Proving Temple's hypothesis for ¹A₁, ³A₁ and ³E in LiH₆⁷⁺ (centred octahedron, R = 3 bohr)

Two electrons move in the continuum around fixed nuclei: Li and H(2) are the poles of a regular octahedron and H(3), H(4), H(5) and H(6) go round its equator, all at a distance R from H(1) at its centre, where R = 3. In atomic units Ĥ = h₁ + h₂ + 1/r₁₂, with h = −∇²/2 − 1/r_H(1) − 3/r_Li − 1/r_H(2) − 1/r_H(3) − 1/r_H(4) − 1/r_H(5) − 1/r_H(6). Energies omit the nuclear repulsion, 5·1/3 + 3/3 + 8·1/4.243 + 4·3/4.243 + 2·1/6 + 3/6 ≈ 8.214. The point group is C4v, with H(1) at (0, 0, −0.67), Li at (0, 0, 2.33), H(2) at (0, 0, −3.67) and H(3) at (3.00, 0, −0.67) and the others placed by symmetry. In each of the sectors ¹A₁ (totally symmetric), ³A₁ and ³E (transforming like x), the levels are E₀ ≤ E₁ ≤ …, with each multiplet counted once. How much repulsion must a bound on E₁ keep for Temple's inequality to bound E₀?

Bounds are rounded outwards (lower ones and ρ down, upper ones up). Gaps and widths come from the printed numbers, and the gaps are rounded up.

For a normalized ψ of K symmetrized correlated Gaussians, λ = ⟨Ĥ⟩ is an upper bound and r = (Ĥ − λ)ψ is the residual. If λ < ρ ≤ E₁, then (Ĥ − E₀)(Ĥ − ρ) ≥ 0, which gives Temple's E₀ ≥ λ − ‖r‖²/(ρ − λ). Even with half its kinetic energy, h is certified to stay above −15. So with T the electrons' kinetic energy and any s > 0, Ĥ + c ≥ (T + s)/2 for c = 30 + s/2. Dividing the product by Ĥ + c discounts the residual's short wavelengths, and gives the weighted bound E₀ ≥ λ − μ(ρ + c)/(ρ − λ) for a certified μ ≥ 2⟨r|(T + s)⁻¹|r⟩. Both norms are rounded up far enough to cover the rounding of λ.

The states of h below −1.66 are counted by the eigenvalues above 1 of its Birman–Schwinger kernel. Expanding that in 1995 Sturmians, with a bound on the rest, shows that eigenvalue number 23 is at most 0.989, so there are only 22: 8×a₁ + 5×e + 2×b₁ + 2×b₂. Gaussian orbitals |i⟩ approximate those, and 6×a₁ + 3×e + b₁ more, marked °, allow for correlation. Bounds on their residuals prove h ≥ Σ eᵢ|i⟩⟨i| − 1.66(1 − P), where P projects on all 35. These are the main ones used below, with their radius about the centre of charge, their mean inverse distance from each kind of centre (which shows where they sit) and their e:

orbital | √⟨r²⟩ | ⟨1/r_H(1)⟩ | ⟨1/r_Li⟩ | ⟨1/r_H(2)⟩ | ⟨1/r_H(3)⟩ | e
1a₁ | 2.39 | 0.34 | 3.00 | 0.17 | 0.24 | −5.952
2a₁ | 1.56 | 0.98 | 0.44 | 0.29 | 0.33 | −3.204
3a₁ | 2.15 | 0.63 | 0.60 | 0.32 | 0.29 | −2.668
1e | 2.52 | 0.42 | 0.52 | 0.21 | 0.32 | −2.668
2e | 2.9 | 0.38 | 0.52 | 0.23 | 0.34 | −2.435
4a₁ | 3.0 | 0.48 | 0.41 | 0.22 | 0.35 | −2.419
5a₁ | 3.4 | 0.37 | 0.66 | 0.20 | 0.27 | −2.309
6a₁ | 3.3 | 0.42 | 0.29 | 0.88 | 0.27 | −2.280
3e | 3.1 | 0.44 | 0.30 | 0.24 | 0.38 | −1.946
4e | 3.2 | 0.37 | 0.34 | 0.32 | 0.28 | −1.880
8a₁ | 3.6 | 0.34 | 0.40 | 0.23 | 0.27 | −1.755
6e° | 3.0 | 0.31 | 1.18 | 0.18 | 0.28 | −1.370
7e° | 3.5 | 0.38 | 0.37 | 0.21 | 0.42 | −1.283
14a₁° | 3.2 | 0.36 | 1.94 | 0.65 | 0.24 | −0.608

Without repulsion a configuration has its bare energy, the sum of its e. A state with an electron outside P is only known to lie above −5.952 − 1.66 = −7.612, a ceiling on every bound from these orbitals. Bazley's projection restores part of the repulsion: by Cauchy–Schwarz, 1/r₁₂ is at least the operator that is (Q r₁₂ Q)⁻¹ on a set Q of configurations and 0 elsewhere, so that replacement lowers every level. A bound is set either by an eigenvalue of the matrix inside Q or by something left outside. Q starts from the lowest two configurations. Each later step adds the lowest one outside if that holds the bound down, and otherwise the one that gains most at that step. The first few give a certificate: with their bare energies D on a diagonal and a rounded matrix M ≥ Q r₁₂ Q, completing squares in D + M⁻¹ − x leaves as many negative ones as there are eigenvalues below x. That is done with the exact M⁻¹ and shown rounded, without terms under 0.0005, and rounding M and x can leave it a little below the table's row for the same configurations. The conclusions use each table's last row, and not these short certificates. Each table also shows how far below λ the two bounds on E₀ fall with that ρ, rounded up.

¹A₁ has 14·15/2 (a₁⊗a₁) + 8·9/2 (e⊗e) + 3·4/2 (b₁⊗b₁) + 2·3/2 (b₂⊗b₂) = 150 configurations. With K = 64 (39 s), λ = −10.174651, ‖r‖² = 0.664, s = 10, c = 35 and μ = 9.54×10⁻⁶.

added to Q | its bare energy | ρ set by | ρ | ρ − λ | Temple gap | weighted gap
nothing |  | 1a₁ 2a₁ | −9.156 | 1.018651 | 0.652 | 0.000243
(1a₁)² | −5.952 − 5.952 = −11.904 | 1a₁ 2a₁ | −9.156 | 1.018651 | 0.652 | 0.000243
1a₁ 2a₁ | −5.952 − 3.204 = −9.156 | Q's matrix | −8.794 | 1.380651 | 0.481 | 0.000182
1a₁ 3a₁ | −5.952 − 2.668 = −8.620 | Q's matrix | −8.783 | 1.391651 | 0.478 | 0.000180
1a₁ 4a₁ | −5.952 − 2.419 = −8.371 | Q's matrix | −8.782 | 1.392651 | 0.477 | 0.000180
1a₁ 8a₁ | −5.952 − 1.755 = −7.707 | Q's matrix | −8.781 | 1.393651 | 0.477 | 0.000180
1a₁ 14a₁° | −5.952 − 0.608 = −6.560 | Q's matrix | −8.780 | 1.394651 | 0.477 | 0.000180
all 150 |  | Q's matrix | −8.772 | 1.402651 | 0.474 | 0.000179

Dropping the repulsion already gives ρ > λ. For the first three, with x = −8.784:

rows of M | rows of M⁻¹, to four decimals | diagonal of D + M⁻¹ − x
0.730  −0.087  −0.124 | 1.3922  0.0679  0.0837 | −1.7278
−0.087  2.779  −0.807 | 0.0679  0.3971  0.1211 | 0.0251
−0.124  −0.807  2.716 | 0.0837  0.1211  0.4080 | 0.5720

The quadratic form is about −1.728(v₁ − 0.039v₂ − 0.048v₃)² + 0.576(v₃ + 0.216v₂)² + 0.0009v₂². Outside Q nothing is below 1a₁ 4a₁ at −8.371, so E₁ ≥ −8.784, against the table's −8.783.

³A₁ has 14·13/2 (a₁⊗a₁) + 8·7/2 (e⊗e) + 3·2/2 (b₁⊗b₁) + 2·1/2 (b₂⊗b₂) = 123 configurations. With K = 128 (110 s), λ = −8.771188, ‖r‖² = 0.530, s = 10, c = 35 and μ = 1.84×10⁻⁵.

added to Q | its bare energy | ρ set by | ρ | ρ − λ | Temple gap | weighted gap
nothing |  | 1a₁ 3a₁ | −8.620 | 0.151188 | 3.51 | 0.003211
1a₁ 2a₁ | −5.952 − 3.204 = −9.156 | 1a₁ 3a₁ | −8.620 | 0.151188 | 3.51 | 0.003211
1a₁ 3a₁ | −5.952 − 2.668 = −8.620 | 1a₁ 4a₁ | −8.371 | 0.400188 | 1.33 | 0.001225
1a₁ 4a₁ | −5.952 − 2.419 = −8.371 | 1a₁ 5a₁ | −8.261 | 0.510188 | 1.04 | 0.000965
1a₁ 5a₁ | −5.952 − 2.309 = −8.261 | 1a₁ 6a₁ | −8.232 | 0.539188 | 0.983 | 0.000914
1a₁ 6a₁ | −5.952 − 2.280 = −8.232 | Q's matrix | −8.212 | 0.559188 | 0.948 | 0.000882
1a₁ 8a₁ | −5.952 − 1.755 = −7.707 | Q's matrix | −8.208 | 0.563188 | 0.942 | 0.000876
all 123 |  | Q's matrix | −8.196 | 0.575188 | 0.922 | 0.000858

Dropping the repulsion already gives ρ > λ. For the first three, with x = −8.208:

rows of M | rows of M⁻¹, to four decimals | diagonal of D + M⁻¹ − x
2.80  −0.78  −0.28 | 0.3900  0.1082  0.0273 | −0.5580
−0.78  2.77  0.16 | 0.1082  0.3920  −0.0096 | −0.0200
−0.28  0.16  3.36 | 0.0273  −0.0096  0.3004 | 0.1374

The quadratic form is about −0.558(v₁ − 0.194v₂ − 0.049v₃)² + 0.139(v₃ − 0.031v₂)² + 0.0009v₂². Outside Q nothing is below 1a₁ 5a₁ at −8.261, so E₁ ≥ −8.261.

³E has 14·8 (a₁⊗e) + 8·3 (e⊗b₁) + 8·2 (e⊗b₂) = 152 configurations. With K = 128 (61 s), λ = −8.24742, ‖r‖² = 0.533, s = 10, c = 35 and μ = 2.36×10⁻⁵.

added to Q | its bare energy | ρ set by | ρ | ρ − λ | Temple gap | weighted gap
nothing |  | 1a₁ 2e | −8.387 | −0.13958 | no bound | no bound
1a₁ 1e | −5.952 − 2.668 = −8.620 | Q's matrix | −8.237 | 0.01042 | 51.2 | 0.06062
1a₁ 2e | −5.952 − 2.435 = −8.387 | Q's matrix | −7.914 | 0.33342 | 1.60 | 0.00192
1a₁ 6e° | −5.952 − 1.370 = −7.322 | Q's matrix | −7.903 | 0.34442 | 1.55 | 0.00186
1a₁ 4e | −5.952 − 1.880 = −7.832 | 1a₁ 3e | −7.898 | 0.34942 | 1.53 | 0.00184
1a₁ 3e | −5.952 − 1.946 = −7.898 | Q's matrix | −7.898 | 0.34942 | 1.53 | 0.00184
1a₁ 7e° | −5.952 − 1.283 = −7.235 | Q's matrix | −7.896 | 0.35142 | 1.52 | 0.00183
all 152 |  | Q's matrix | −7.881 | 0.36642 | 1.46 | 0.00175

In this order it takes one configuration to lift ρ above λ. For the first three, with x = −7.904:

rows of M | rows of M⁻¹, to four decimals | diagonal of D + M⁻¹ − x
2.609  −1.034  −0.179 | 0.4522  0.1624  0.0666 | −0.2638
−1.034  3.007  −0.311 | 0.1624  0.3964  0.0771 | −0.0866
−0.179  −0.311  1.975 | 0.0666  0.0771  0.5245 | 1.1065

The quadratic form is about 1.107(v₃ + 0.060v₁ + 0.070v₂)² − 0.268(v₁ − 0.589v₂)² + 0.0009v₂². Outside Q nothing is below 1a₁ 3e at −7.898, so E₁ ≥ −7.904, against the table's −7.903.

Below, E₀ is enclosed by λ and the smallest gap. Separate Ritz calculations bound E₁ from above. The width of E₀'s enclosure is given relative to the ionization energy (the ion's ground energy, from a separate trial function, less this level's upper bound: −5.945 + 10.174 = 4.229 for ¹A₁, −5.945 + 8.771 = 2.826 for ³A₁, −5.945 + 8.247 = 2.302 for ³E).

sector | leading configurations of E₀ → E₁ (uncertified) | E₀ | width | E₁ | E₁ − E₀
¹A₁ | (1a₁)² (96%) → 1a₁ 2a₁ (93%) | [−10.174830, −10.174651] | 0.0042% | [−8.772, −8.760] | [1.402, 1.415]
³A₁ | 1a₁ 2a₁ (95%) → 1a₁ 3a₁ (69%) | [−8.772046, −8.771188] | 0.030% | [−8.196, −8.182] | [0.575, 0.591]
³E | 1a₁ 1e (72%) → 1a₁ 2e (63%) | [−8.24917, −8.24742] | 0.076% | [−7.881, −7.850] | [0.366, 0.400]

The second Ritz value of ψ's Gaussians, −8.627 in ¹A₁ and −8.154 in ³A₁, is above E₁ and would be a false ρ. The lowest triplet is ³A₁, as the same methods give ³E ≥ −8.24917, ³B₁ ≥ −8.067, ³B₂ ≥ −7.695 and at least −7.612 in every other sector.